A trapped atom with Weyl spin–orbit coupling

A spin-½ particle in three continuum dimensions has H = ½p² + ½r² + 1.5σ·p + 0.1σ·L, with Pauli matrices σ and ħ = m = 1. Enclose E, the third level of total angular momentum J = 1/2.

Bounds, including intermediate ones, are rounded outwards (lower ones down, upper ones up). Relative gaps and percentages come from the printed numbers.

The oscillator states (n, ℓ) in this sector have ℓ = 0 or 1, and energy 2n + ℓ + 3/2. On them σ·L = 0 and −2. The term in σ·p joins (n, 0) to (n, 1), with the squared element 2.25(n + 3/2), and (n, 1) to (n + 1, 0), with 2.25(n + 1). The sector is a chain with energies aᵢ and bonds bᵢ from i to i + 1:
i | n, ℓ | aᵢ | bᵢ²
0 | 0, 0 | 1.5 | 3.375
1 | 0, 1 | 2.3 | 2.25
2 | 1, 0 | 3.5 | 5.625
3 | 1, 1 | 4.3 | 4.5
4 | 2, 0 | 5.5 | 7.875
5 | 2, 1 | 6.3 | 6.75
6 | 3, 0 | 7.5 | 81/8
7 | 3, 1 | 8.3 | 9
8 | 4, 0 | 9.5 | 99/8
9 | 4, 1 | 10.3 | 11.25
10 | 5, 0 | 11.5 | 14.625
11 | 5, 1 | 12.3 | 13.5
12 | 6, 0 | 13.5 | 16.875
13 | 6, 1 | 14.3 | 15.75

Cutting the chain gives upper bounds. For lower bounds, Cauchy–Schwarz trades each bond b of the tail for shifts −w and −b²/w of its two sites. If the tail then stays above ε, there are at most as many levels below ε as negative pivots dᵢ = aᵢ − ε − bᵢ²/dᵢ₊₁.

Keep 6 sites, with w alternating between 2.6 and 2.8 from b₅ on. Site 6 becomes 7.5 − 2.8 − 6.75/2.6 ≥ 2.10, and site 7 becomes 8.3 − 2.6 − (81/8)/2.8 ≥ 2.08. Every two sites these rise by 1.1 and 1.2. At ε = 2.07:
  d₅ = 4.23 − 2.6 ≈ 1.63
  d₄ = 3.43 − 7.875/1.63 ≈ −1.4013
  d₃ = 2.23 + 4.5/1.4013 ≈ 5.4413
  d₂ = 1.43 − 5.625/5.4413 ≈ 0.3962
  d₁ = 0.23 − 2.25/0.3962 ≈ −5.45
  d₀ = −0.57 + 3.375/5.45 ≈ 0.049
With two negative pivots, E ≥ 2.07. The plain cut at ε = 2.86 has
  d₅ = 3.44
  d₄ = 2.64 − 7.875/3.44 ≈ 0.350756
  d₃ = 1.44 − 4.5/0.350756 ≈ −11.3894
  d₂ = 0.64 + 5.625/11.3894 ≈ 1.13388
  d₁ = −0.56 − 2.25/1.13388 ≈ −2.5443
  d₀ = −1.36 + 3.375/2.5443 ≈ −0.034
With three negative pivots, E ≤ 2.86.

Keep 12 sites, with w alternating between 1.4 and 1.6 from b₁₁ on. Site 12 becomes 13.5 − 1.6 − 13.5/1.4 ≥ 2.25714, and site 13 becomes 14.3 − 1.4 − 16.875/1.6 ≥ 2.35312. Every two sites these rise by 0.39 and 0.59. At ε = 2.20674:
  d₁₁ = 10.09326 − 1.4 ≈ 8.69326
  d₁₀ = 9.29326 − 14.625/8.69326 ≈ 7.6109222
  d₉ = 8.09326 − 11.25/7.6109222 ≈ 6.61512112
  d₈ = 7.29326 − (99/8)/6.61512112 ≈ 5.42254595327
  d₇ = 6.09326 − 9/5.42254595327 ≈ 4.43352302819
  d₆ = 5.29326 − (81/8)/4.43352302819 ≈ 3.00952313078
  d₅ = 4.09326 − 6.75/3.00952313078 ≈ 1.85037974732
  d₄ = 3.29326 − 7.875/1.85037974732 ≈ −0.9626231566
  d₃ = 2.09326 + 4.5/0.9626231566 ≈ 6.767986521
  d₂ = 1.29326 − 5.625/6.767986521 ≈ 0.4621413235
  d₁ = 0.09326 − 2.25/0.4621413235 ≈ −4.77538058
  d₀ = −0.70674 + 3.375/4.77538058 ≈ 0.0000100
With two negative pivots, E ≥ 2.20674. The plain cut at ε = 2.20710 has
  d₁₁ = 10.0929
  d₁₀ = 9.2929 − 14.625/10.0929 ≈ 7.843861567
  d₉ = 8.0929 − 11.25/7.843861567 ≈ 6.658657452
  d₈ = 7.2929 − (99/8)/6.658657452 ≈ 5.434417252
  d₇ = 6.0929 − 9/5.434417252 ≈ 4.436788667
  d₆ = 5.2929 − (81/8)/4.436788667 ≈ 3.010844045
  d₅ = 4.0929 − 6.75/3.010844045 ≈ 1.85100374
  d₄ = 3.2929 − 7.875/1.85100374 ≈ −0.96154845
  d₃ = 2.0929 + 4.5/0.96154845 ≈ 6.7728514
  d₂ = 1.2929 − 5.625/6.7728514 ≈ 0.4623783
  d₁ = 0.0929 − 2.25/0.4623783 ≈ −4.773245
  d₀ = −0.7071 + 3.375/4.773245 ≈ −0.000034
With three negative pivots, E ≤ 2.20710.

In exact arithmetic, with gaps relative to the oscillator energy 1:
sites | first w | lower | upper | relative gap | seconds
3 | 2.9 | 0.3 | 4.9 | 4.6 | 0.03
4 | 2.2 | 0.9 | 3.9 | 3.0 | 0.03
5 | 3.1 | 1.4 | 3.5 | 2.1 | 0.03
6 | 2.6 | 2.07 | 2.86 | 0.79 | 0.03
8 | 1.7 | 2.20 | 2.32 | 0.12 | 0.03
10 | 1.6 | 2.205 | 2.216 | 0.011 | 0.04
12 | 1.4 | 2.20674 | 2.20710 | 3.6e-4 | 0.04
15 | 1.6 | 2.2067446 | 2.2067457 | 1.1e-6 | 0.04
18 | 1.3 | 2.20674474368 | 2.20674474460 | 9.2e-10 | 0.03

The eigenstate's weights on sites 0 to 11 are about 0.1147, 0.0170, 0.1788, 0.0220, 0.1066, 0.2452, 0.1827, 0.0941, 0.0288, 0.0081, 0.0016 and 3.1e-4 (uncertified). Second-order perturbation theory from site 2 gives 3.5 + 2.25/1.2 − 5.625/0.8 ≈ −1.656, which is below the best lower bound by 386% of 1.

The lowest level at four values of J:
J | without σ·p | lower | upper
1/2 | 1.5 | −0.40844 | −0.40843
3/2 | 2.6 | 0.09532 | 0.09533
5/2 | 3.7 | 0.68253 | 0.68254
7/2 | 4.8 | 1.32004 | 1.32005
Of these, J = 1/2 is the lowest.